Second-order bounds on the dipole moment μ_z of thioacetone

Thioacetone, C₃H₆S, has the SMILES CC(C)=S, whose order numbers its heavy atoms. The conformer taken has these (x, y, z) in Å and their images under x → −x and y → −y: C1 (0, −1.27, 0.19), C2 (0, 0, −0.63), S4 (0, 0, −2.23), H on C1 (0, −2.16, −0.44), H on C1 (0.88, −1.29, 0.85). Ĥ is the Coulomb Hamiltonian of 10 electrons (30 more are frozen) in 8 orbitals: 1a₂² 5b₂² 10a₁² 3b₁² 6b₂² of Hartree–Fock (RHF) in cc-pVDZ, and the span of their 3 most occupied MP2 natural virtuals. Its rounded integrals define a finite-basis problem, not the continuum one. Energies are in Eh, with totals counted from E(RHF) = −514.621 Eh. The Fock levels are 1a₂ −0.554 (47% on H), 5b₂ −0.524 (34% on H), 10a₁ −0.494 (46% on S4), 3b₁ −0.384 (63% on S4), 6b₂ −0.329 (90% on S4), 4b₁ 0.157 (58% on C2), 11a₁ 0.472 (58% on S4) and 7b₂ 0.616. Percentages are uncertified weights of orbitals on atoms (all H together) and, below, of vectors in excitations i → a of the RHF determinant (only the largest are listed).

ψ is the lowest of 318 ¹A₁ states (in C₂v), and A is the dipole moment μ_z, Σqz over all charges q, about the centre of nuclear charge (in D). Operators are projected on these states. Enclose ⟨A⟩ in ψ with a width quadratic in the error of the trial states φ: configuration interaction truncated by excitation rank. A sharp floor under the second level may be used. Bounds are rounded outwards. Widths are taken from the printed bounds; other table entries, intermediate steps and diagnostics use unrounded values.

As exceptions, shares of the width and ratios quoted in the text come from the printed numbers. The bound s on the sine of φ's angle to ψ is rounded up.

The one-electron matrix of A has the rounded eigenvalues −6.57, −3.59, −1.12, 0.46, 1.95, 6.62, 6.72, 7.6, and the frozen electrons add 2.69. Filling the unrounded ones from either end with 5 pairs gives A₋ = −15.1 ≤ A ≤ A₊ = 49.4. The second ¹A₁ level (89% 3b₁ → 4b₁), rounded down, is β = 0.291. A verified Cholesky factorization of Ĥ − β plus a rank-one term proves that only ψ lies below it (this step needs the whole matrix, and is not timed below). Let E and a be the means in φ, r = (Ĥ − E)φ, σ = ‖r‖ and f = (A − a)φ. By Temple and Eckart, the sine of φ's angle to ψ is at most s = σ/√(σ² + (β − E)²).

For x ⊥ φ, subtracting [Ĥ, |x⟩⟨φ| − |φ⟩⟨x|] from A leaves ⟨A⟩ unchanged since ψ is an eigenstate (the hypervirial theorem). In φ, the mean becomes a′ = a − 2⟨r, x⟩ and the spread ρ = ‖f − Kx‖, where K is Ĥ − E projected off φ. Splitting ψ along and across φ then puts ⟨A⟩ between a′ ∓ 2sρ + s²(A∓ − a′ ∓ 2σ‖x‖), and solving Kx ≈ f removes the term linear in s.

CISDTQ has E = −0.0459 and σ = 0.005850, so s = 0.005850/√(0.005850² + 0.3369²) ≈ 0.0174. It has a = 2.9528, ‖f‖ = 6.135 and ⟨r, f⟩ = −0.000232. On f, K has mean 0.68368 and root mean square 0.71385, so the best multiple is x = (0.68368/0.71385²) f = 1.34 f, with ρ = 6.135×√(1 − (0.68368/0.71385)²) ≈ 1.76. With x minimizing ρ among m vectors f, Kf, …:
m | ms | ρ | ‖x‖ | a′ | 2sρ | lower | upper
0 | – | 6.13 | 0 | 2.9528 | 0.213 | 2.73 | 3.18
1 | 0.6 | 1.76 | 8.23 | 2.9534 | 0.0613 | 2.88 | 3.03
2 | 2 | 1.03 | 9.76 | 2.9535 | 0.0358 | 2.912 | 3.004
4 | 3 | 0.196 | 11.1 | 2.9534 | 0.00679 | 2.941 | 2.975
8 | 4 | 0.0208 | 11.2 | 2.9535 | 0.000724 | 2.947 | 2.969
16 | 5 | 0.000204 | 11.2 | 2.9535 | 7.07×10⁻⁶ | 2.947 | 2.968

At m = 8 the bounds are 2.9535 − 0.000724 − 0.000301×(18.05 + 0.13) and 2.9535 + 0.000724 + 0.000301×(46.45 + 0.13). The two terms in ρ are then 6.6% of the width, against 95% at m = 0. The last x is 80% 3b₁ → 4b₁, 9.3% 6b₂ → 7b₂ and 4.2% 10a₁ → 11a₁, and its largest contribution to a′ − a is 0.00070 (10a₁ 3b₁² 6b₂² → 4b₁² 11a₁ 7b₂²).

Diagonalization gives 2.953, from which these errors are counted. Each row uses the first m within 15% of its best width, and the last column divides its width by 0.106, the distance from RHF's 3.059 to the uncertified true 2.953 (A₋ or A₊ marks a bound no better than that):
φ | dimension | σ | s | error of a | of the last a′ | width at m = 0 | m used | lower | upper | relative width
RHF | 1 | 0.241 | 0.638 | 0.11 | −0.12 | 47 | 2 | −10 | 27 | 350
CISD | 41 | 0.0588 | 0.173 | −0.011 | −0.0015 | 6.3 | 4 | 2.2 | 4.6 | 23
CISDT | 124 | 0.0576 | 0.170 | 0.0044 | −0.0020 | 6.2 | 4 | 2.2 | 4.5 | 22
CISDTQ | 244 | 0.00585 | 0.0174 | −0.00066 | −4.0×10⁻⁶ | 0.45 | 8 | 2.947 | 2.969 | 0.21
CISDTQ5 | 301 | 0.00528 | 0.0157 | 5.7×10⁻⁵ | −9.1×10⁻⁶ | 0.41 | 8 | 2.948 | 2.966 | 0.17

From CISD to CISDTQ5, s falls 11-fold, the plain width 15-fold and the corrected one 130-fold. The RHF value, 3.0593, is first excluded by CISDTQ, and CISDTQ5 proves that correlation in this space lowers ⟨A⟩ by 0.093 to 0.112 D. ⟨A⟩ is positive, as CISD is the first to prove. Of the uncertified shift, −0.106, changes of occupation (chiefly 10a₁ −0.017, 3b₁ −0.053, 6b₂ −0.014, 4b₁ +0.055 and 11a₁ +0.017) supply 0.029. The other −0.135 is off-diagonal, A_pq times the density matrix, with its largest terms from 3b₁–4b₁ (2×3.92×(−0.0220) ≈ −0.17), 10a₁–11a₁ (2×2.55×0.0179 ≈ 0.091) and 6b₂–7b₂ (2×2.77×(−0.00984) ≈ −0.055).

Changing C2–S4 from 1.60 Å (moving its two sides rigidly), with new orbitals, CISDTQ5 gives:
C2–S4 | RHF | range | s | m | ρ | a′ | lower | upper
1.40 Å | 2.2 | [−11.9, 47.3] | 0.0080 | 8 | 0.016 | 2.2551 | 2.2539 | 2.2583
1.90 Å | 4.62 | [−20, 52.1] | 0.030 | 8 | 0.039 | 4.062 | 4.038 | 4.107
2.20 Å | 6.03 | [−21.9, 57] | 0.028 | 8 | 0.049 | 5.651 | 5.626 | 5.694

So ⟨A⟩ rises at each step from 1.40 Å to 2.20 Å.